Lower bounds from spin-reflection positivity for a 16-site piece of the square lattice in the attractive Hubbard model

The sites, with one orbital each, lie on a square grid:

                 1   2
         3   4       5
 6   7   8   9  10  11  12
13  14              15  16

The 18 nearest-neighbour bonds are 1–2, 3–4, 6–7–…–12, 13–14, 15–16, 2–5, 3–8, 4–9, 5–11, 6–13, 7–14, 11–15 and 12–16. The Hamiltonian is H = −t Σ hᵢⱼ + U Σ nᵢ↑nᵢ↓, where hᵢⱼ = Σσ (c†ᵢσ cⱼσ + h.c.) hops along a bond. Here t = 1 and U = −8, so energies are in units of t.

E(N) is the lowest energy of this finite lattice model with N electrons. We certify E(4) and its even neighbours.

Bounds are rounded outwards (lower ones down, upper ones up), unless marked ≈. Differences and percentages come from the printed numbers, and errors marked < are rounded up.

Every multiplet of 4 electrons has a state with two of each spin. Its amplitudes form a 120×120 matrix W, indexed by the up and down occupations a and b. H acts as L(W) = TW + WT + D∘W, where T is the one-body operator for two spinless fermions, ∘ multiplies entries and D(a, b) = −8a·b. So D is minus a Gram matrix.

Replacing a Hermitian W by |W| can't raise that term and changes no other, so some lowest state has W₀ ⪰ 0 (Lieb). If W ≻ 0 and L(W) ⪰ eW, then E(4) tr(W₀W) = tr(W₀L(W)) ≥ e tr(W₀W). This matrix form of Barta's bound needs only 120×120 factorizations for 14,400 amplitudes. The one-electron levels are ±2.480, ±2.284, ±1.870, ±1.414, ±0.903, ±0.470, ±0.315 and 0 (twice). W = 1 has L(W) = 2T − 16, so the lowest two give e ≈ 2×(−4.764) − 16 = −25.528. The best determinant found gives −17.76523 and a converged Lanczos vector −18.52243. Errors below are measured from the latter, as shares of the correlation energy between the two, 0.75720.

The matrix exp(−βT) is a number-projected BCS state, and multiplying its entries by exp(−gD), a Gutzwiller factor, keeps it positive. With tr W² = 1 and δ = 10⁻⁷ added to the diagonal, the largest e and the Rayleigh quotient bracket E(4) (a dash is below −100):

β | g = 0 | g = 0.05 | g = 0.1 | g = 0.2 | g = 0.3
0.1 | [−22.4, −17.3] | [−23.3, −16.9] | [−23.9, −16.6] | [−24.8, −16.3] | [−25.2, −16.1]
0.2 | [−20.1, −17.95] | [−21.4, −17.62] | [−22.5, −17.2] | [−24.0, −16.6] | [−24.8, −16.2]
0.3 | [−27.3, −17.99] | [−19.9, −17.98] | [−21.3, −17.63] | [−23.3, −16.8] | [−24.5, −16.4]
0.5 | [−63, −17.1] | [−24.0, −18.05] | [−19.45, −18.08] | [−22.0, −17.3] | [−23.8, −16.6]
1 | [–, −14.6] | [−37, −16.8] | [−22.7, −17.97] | [−20.3, −17.88] | [−22.5, −17.0]
2 | [–, −13.0] | [−45, −15.3] | [−28.2, −17.0] | [−22.0, −18.02] | [−22.1, −17.3]

The best lower bound here, at β = 0.5 and g = 0.1, errs by 123%, and the best upper bound, at the same point, by 58%. Lanczos vectors grown from W = 1 needn't be positive, so δ is tuned for their lower bounds.

steps | least eigenvalue of W | δ | E(4) ≥ | error | E(4) ≤ | error
4 | 0.02 | 0.03 | −19.54 | 134% | −18.113 | 54%
8 | −0.04 | 0.1 | −20.81 | 302% | −18.388 | 18%
12 | −0.03 | 0.1 | −22.24 | 491% | −18.491 | 4.2%
16 | −0.004 | 0.1 | −23.52 | 660% | −18.5152 | 0.95%
24 | −0.002 | 0.1 | −23.51 | 659% | −18.52197 | 0.061%
32 | −4×10⁻⁵ | 0.001 | −20.01 | 196% | −18.52238 | 0.0066%
48 | −3×10⁻⁶ | 10⁻⁴ | −18.87 | 46% | −18.52243 | <0.002%

After 115 Lanczos steps, W's eigenvalues begin 0.616, 0.380, 0.291, 0.218 and 0.212. With δ = 10⁻⁹ it proves −18.52245 ≤ E(4) ≤ −18.52243, in 0.1 s. Other sectors go the same way.

N | size of W | free electrons | E(N) ≥ | E(N) ≤ | E(N) − E(N − 2)
2 | 16 | −4.960 | −9.3047 | −9.3046 | –
4 | 120 | −9.528 | −18.5225 | −18.5224 | [−9.2179, −9.2177]
6 | 560 | −13.268 | −27.4997 | −27.4994 | [−8.9773, −8.9769]

So at N = 4 the next pair costs 0.2404 to 0.2410 more than the last, against 0.828 for free electrons.